19 particles with the Yukawa repulsion exp(−5r)/r in a periodic 3D cell

19 identical classical particles lie in a periodic cell of volume 19, which is the primitive cell of a bcc lattice. They and their images interact by v(r) = exp(−5r)/r. Enclose e₀, the least value of the energy per particle e.

Bounds are rounded outwards (lower ones down, upper ones up). Gaps come from the printed bounds.

The edges are 2.912, 2.912, 2.912, and the wave exp(2πik·x) with indices (n₁ n₂ n₃) has k² = q/5.651, where q = n₁² + n₂² + n₃² + n₁n₂ + n₁n₃ + n₂n₃. Take Ewald's split v = s + w with s = ∫ exp(−τr²) exp(−6.25/τ) dτ/√(πτ) over τ > π, and let a hat denote the Fourier transform. Then e = b + ½ Σ s(r) + ½ Σ m ŵ(k). The first sum is over a particle's partners and images, averaged over particles, and the second over k ≠ 0, with m = |Σ exp(2πik·x)|²/361. The constant is b = [ŵ(0) − w(0)]/2 = 0.012788. Both sums are nonnegative, so e₀ ≥ 0.01278.

A Bravais lattice fits if its reciprocal basis has integer indices with determinant ±19. The best found are:
basis | q | first three r (partners) | ½ Σ s | ½ Σ m ŵ | e, at most
(3 −1 −1) (1 0 2) (1 −3 0) | 6, 7, 7 | 1.091 (6), 1.157 (6), 1.59 (6) | 0.005325 | 0.002737 | 0.02086
(2 −1 −2) (1 0 2) (0 3 −1) | 5, 7, 7 | 0.949 (2), 1.013 (2), 1.187 (2) | 0.00754 | 0.00343 | 0.02376
(2 1 −2) (1 −3 1) (1 0 2) | 5, 6, 7 | 0.902 (2), 1.043 (2), 1.147 (2) | 0.008841 | 0.003732 | 0.02537
(1 −2 −1) (2 −2 1) (3 1 −2) | 5, 5, 9 | 0.844 (2), 1.133 (2), 1.184 (2) | 0.011491 | 0.004301 | 0.02859
None of 304 numerical descents beats the first.

Following Delsarte and Yudin, move a function g(x) = Σ g_k cos(2πk·x)/19 from the first sum to the second. Both stay nonnegative if g lies below s summed over images and g_k ≥ −ŵ(k), and the bound rises by [g₀ − g(0)]/2. Linear programs find g, and Taylor bounds on boxes prove the inequality. Gaps are relative to the 0.00807 between b and the upper bound. Unused waves have g_k = 0, so their ½ Σ m ŵ is dropped, which is listed for the best trial on the same scale. The relaxed (dual) optimum can give an unused wave an impossible m ≤ −0.002, and the first with k² < 5.5 is named.
q up to | waves | lower bound | gap | dropped | violated | seconds
2 | 18 | 0.01482 | 75% | 34% | m(2 0 −1) = −0.21 | 0.2
4 | 54 | 0.01756 | 41% | 34% | m(2 1 −1) = −0.078 | 0.2
6 | 86 | 0.01765 | 40% | 23% | m(3 1 −2) = −0.090 | 0.2
13 | 320 | 0.02026 | 7.4% | under 0.1% | m(4 1 −2) = −0.061 | 0.4
20 | 554 | 0.02037 | 6.1% | under 0.1% | m(6 −1 −1) = −0.021 | 1.4
27 | 886 | 0.02037 | 6.1% | under 0.1% | m(6 0 −1) = −0.041 | 1.2
So 0.02037 ≤ e₀ ≤ 0.02086.

Some waves of the best certificate, with m averaged over those related by symmetry (uncertified; 0 means zero within the solvers' tolerance):
indices | number | q | k | ŵ | ŵ + g_k | m, relaxed | m, trial
(1 0 0) | 12 | 1 | 0.421 | 0.0308 | 0.0445 | 0 | 0
(1 1 −1) | 6 | 2 | 0.595 | 0.0145 | 0.0207 | 0 | 0
(2 0 −1) | 24 | 3 | 0.729 | 0.00706 | 0.00880 | 0 | 0
(2 0 0) | 12 | 4 | 0.841 | 0.00351 | 0.00344 | 0 | 0
(2 1 −1) | 24 | 5 | 0.941 | 0.00178 | 0.00109 | 0 | 0
(3 −1 −1) | 8 | 6 | 1.030 | 0.000914 | 0.00026 | 0 | 0.25
(3 0 −1) | 48 | 7 | 1.113 | 0.000475 | 0 | 0.20 | 0.13
(2 2 −2) | 6 | 8 | 1.190 | 0.000249 | 0 | 0.33 | 0
(3 0 0) | 12 | 9 | 1.262 | 0.000131 | 0 | 0.044 | 0
(3 1 −2) | 24 | 9 | 1.262 | 0.000131 | 0 | 0.027 | 0.25
Over all waves, and from unrounded values, the trial's ½ Σ (ŵ + g_k) m is 72% of the gap, with 54% from (3 −1 −1), and its pairs' s − g is the rest.

The infinite fcc crystal has e = 0.02063. That lies within the enclosure, so no frustration is proved.